Ground state of 8 logarithmic charges on the real line

8 classical unit charges move on the real line, with the pair energy −ln|x − x′|. Each also has the energy U(x) = x²/2, from a harmonic trap. Find the lowest energy E₀, and how close small clusters come to it from below.

Bounds are rounded outwards (lower ones down, upper ones up). Gaps come from the printed bounds.

With the order fixed, every term is convex, so the energy lies above its tangent plane and a stationary point is that sector's minimum. Following Stieltjes, let y = Π(x − x_i). The force on x_i from the other mobile charges is y″/(2y′), and must equal U′ = x. So y″ + (−2x)y′ vanishes at all 8 zeros of y, and is a multiple of y. The leading power fixes the factor as −16.

The operator acts as x² ↦ −4x² + 2, x⁴ ↦ −8x⁴ + 12x², x⁶ ↦ −12x⁶ + 30x⁴, x⁸ ↦ −16x⁸ + 56x⁶. Matching powers from the top, each coefficient is the one before times −14, −15/4, −1, −1/8, so y is proportional to the Hermite polynomial 16x⁸ − 224x⁶ + 840x⁴ − 840x² + 105, with zeros at −2.931, −1.982, −1.157, −0.381, 0.381, 1.157, 1.982, 2.931.

The energy needs only symmetric functions. The discriminant Π(x_i − x_j)² is 2¹²·3⁹·5⁵·7⁷, while Σx² = 28. So
E₀ = 14 − 6 ln 2 − 4.5 ln 3 − 2.5 ln 5 − 3.5 ln 7,
which lies between −5.936919 and −5.936918.

Cluster bounds, for comparison. Averaging over all subsets of m charges, E is 56/(m(m − 1)) times the mean energy of a subset in the weaker field tU, with t = (m − 1)/7. The same equation gives a subset's minimum. The last column is the gap per pair, relative to the unit coupling.
m | t | polynomial | best positions | minimum | factor | lower bound | gap
2 | 1/7 | 2x² − 7 | −1.871, 1.871 | −0.81953 | 28 | −22.947 | 61%
3 | 2/7 | 4x³ − 21x | −2.291, 0, 2.291 | −1.68049 | 28/3 | −15.685 | 35%
4 | 3/7 | 12x⁴ − 84x² + 49 | −2.521, −0.801, 0.801, 2.521 | −2.57611 | 14/3 | −12.022 | 22%
5 | 4/7 | 64x⁵ − 560x³ + 735x | −2.672, −1.268, 0, 1.268, 2.672 | −3.46959 | 14/5 | −9.715 | 13%
6 | 5/7 | 200x⁶ − 2100x⁴ + 4410x² − 1029 | −2.781, −1.581, −0.516, 0.516, 1.581, 2.781 | −4.33747 | 28/15 | −8.097 | 7.7%
7 | 6/7 | 576x⁷ − 7056x⁵ + 20580x³ − 12005x | −2.864, −1.808, −0.882, 0, 0.882, 1.808, 2.864 | −5.16375 | 4/3 | −6.885 | 3.4%